Forces and potentials from energy bounds for ¹Σ⁺ and ³Σ⁺ in LiHeH⁴⁺ (line with spacings R and 5R/4, R = 1.25 bohr)

Two electrons move in the continuum around fixed nuclei: He, H and Li lie on a line in that order, with spacings R and 5R/4, where R = 1.25. In atomic units Ĥ = h₁ + h₂ + 1/r₁₂, with h = −∇²/2 − 2/r_He − 1/r_H − 3/r_Li. Energies omit the nuclear repulsion, 2/1.25 + 3/1.5625 + 6/2.8125 ≈ 5.653. The point group is C∞v, of whose rotations about the z axis only multiples of 45° are used to sort the states. In each of the sectors ¹Σ⁺ (totally symmetric) and ³Σ⁺, the levels are E₀ ≤ E₁ ≤ …, with each multiplet counted once. What does an enclosure of E₀ prove about the exact state?

Bounds are rounded outwards (lower ones and ρ down, upper ones up), and the factor 2λ + 2c − s is rounded up. Relative widths come from the printed numbers.

Certified lower bounds on the levels of h include −5.878 (1σ), −4.040 (2σ), −3.005 (3σ) and −2.075 (4σ). Their sums bound the levels of Ĥ, as the repulsion is positive. Bazley's projection, 1/r₁₂ ≥ (Q r₁₂ Q)⁻¹ with Q spanned by the pairs of 41 orbitals, restores part of it:

sector | some low configurations without repulsion | Bazley's E₀ ≥ | Bazley's E₁ ≥
¹Σ⁺ | (1σ)² −11.756, 1σ 2σ −9.918, 1σ 3σ −8.883 | −10.199 | −9.472
³Σ⁺ | 1σ 2σ −9.918, 1σ 3σ −8.883, 1σ 4σ −7.953 | −9.495 | −8.283

A normalized ψ of K correlated Gaussians has λ = ⟨Ĥ⟩ and r = (Ĥ − λ)ψ. Even with half its kinetic energy, h is certified to stay above −11.9. So with T the electrons' kinetic energy and any s > 0, Ĥ + c ≥ (T + s)/2 for c = 23.8 + s/2. Given ρ ≤ E₁ and μ ≥ ⟨r|(Ĥ + c)⁻¹|r⟩, the weighted Temple inequality bounds λ − E₀ by ε = μ(ρ + c)/(ρ − λ). Where Bazley's bound on E₀ is closer, ε is the distance to that. The part χ of ψ orthogonal to the exact state lies above ρ and has ⟨χ|Ĥ − E₀|χ⟩ ≤ ε, so ‖χ‖² ≤ b = ε/(ρ − λ) and ⟨χ|T|χ⟩ ≤ τ = 2ε + (2λ + 2c − s)b. By hydrogen's inequality ⟨χ|1/r|χ⟩ ≤ ‖χ‖‖∇χ‖, its 1/r₁₂ is at most √(bτ), and its Σ1/r over both electrons twice that. For an operator A ≥ 0, √⟨A⟩ obeys the triangle inequality, so the exact mean lies between the two values (√⟨ψ|A|ψ⟩ ± √⟨χ|A|χ⟩)², once the larger is divided by 1 − b. Each step is rounded outwards, with μ covering the rounding of λ, and each ± has one more unit in its last digit for the rounding of the root before it.

¹Σ⁺ has ρ = −9.472, s = 5 and c = 26.3. Some smaller bases give:

K | λ | μ | ε | b | τ | √(T in ψ) ± √τ | exact T
32 | −10.0507 | 0.00184 | 0.0536 | 0.0927 | 2.66 | 2.65 ± 1.65 | [1, 21]
64 | −10.05143 | 0.000229 | 0.00666 | 0.0115 | 0.330 | 2.651 ± 0.576 | [4.3, 10.6]
128 | −10.051512 | 1.42×10⁻⁵ | 0.000413 | 0.000713 | 0.0205 | 2.651 ± 0.145 | [6.2, 7.9]

At K = 256 (43 s), λ = −10.0515175 and μ = 1.46×10⁻⁶. Rounding up, ε = 0.0000424, b = 0.0000424/0.5795175 = 7.32×10⁻⁵, τ = 2·0.0000424 + 27.50·7.32×10⁻⁵ = 0.00210 and √(bτ) = 0.000393.

A | mean in ψ | its root ± √(bound in χ) | exact mean | relative width
T | 7.02948 | 2.6513 ± 0.0460 | [6.78, 7.28] | 7.1%
1/r₁₂ | 1.48857 | 1.2201 ± 0.0200 | [1.440, 1.538] | 6.6%
Σ1/r_He | 0.77280 | 0.8791 ± 0.0282 | [0.724, 0.824] | 13%
Σ1/r_H | 1.40286 | 1.1844 ± 0.0282 | [1.33, 1.48] | 11%
Σ1/r_Li | 5.20703 | 2.2819 ± 0.0282 | [5.07, 5.34] | 5.2%

³Σ⁺ has ρ = −8.283, s = 5 and c = 26.3. Some smaller bases give:

K | λ | μ | ε | b | τ | √(T in ψ) ± √τ | exact T
32 | −9.4781 | 0.00304 | 0.0169 | 0.0142 | 0.441 | 2.532 ± 0.666 | [3.4, 10.4]
64 | −9.47930 | 0.000291 | 0.00439 | 0.00367 | 0.114 | 2.532 ± 0.339 | [4.8, 8.3]
128 | −9.479413 | 2.35×10⁻⁵ | 0.000354 | 0.000296 | 0.00919 | 2.5320 ± 0.0960 | [5.93, 6.91]

At K = 256 (39 s), λ = −9.4794213 and μ = 2.84×10⁻⁶. Rounding up, ε = 0.0000428, b = 0.0000428/1.1964213 = 3.58×10⁻⁵, τ = 2·0.0000428 + 28.65·3.58×10⁻⁵ = 0.00112 and √(bτ) = 0.000201.

A | mean in ψ | its root ± √(bound in χ) | exact mean | relative width
T | 6.41106 | 2.5320 ± 0.0336 | [6.24, 6.59] | 5.5%
1/r₁₂ | 0.41111 | 0.6412 ± 0.0143 | [0.393, 0.430] | 9.0%
Σ1/r_He | 2.20673 | 1.4855 ± 0.0202 | [2.14, 2.27] | 5.9%
Σ1/r_H | 1.67432 | 1.2940 ± 0.0202 | [1.62, 1.73] | 6.6%
Σ1/r_Li | 3.40460 | 1.8452 ± 0.0202 | [3.33, 3.48] | 4.4%

The total energy E is E₀ ∈ [λ − ε, λ] plus the centres' own [5.6533, 5.6534]. The virial theorem gives the force on a uniform stretch, −R dE/dR = E + ⟨T⟩:

state | E | E + ⟨T⟩ | dE/dR | the frame tends to
¹Σ⁺ | [−4.3983, −4.3981] | [2.3817, 2.8819] | [−2.31, −1.90] | expand
³Σ⁺ | [−3.8262, −3.8260] | [2.4138, 2.7640] | [−2.22, −1.93] | expand

The exact means are ordered as follows.
T: ³Σ⁺ < ¹Σ⁺
1/r₁₂: ³Σ⁺ < ¹Σ⁺
Σ1/r_He: ¹Σ⁺ < ³Σ⁺
Σ1/r_H: ¹Σ⁺ < ³Σ⁺
Σ1/r_Li: ³Σ⁺ < ¹Σ⁺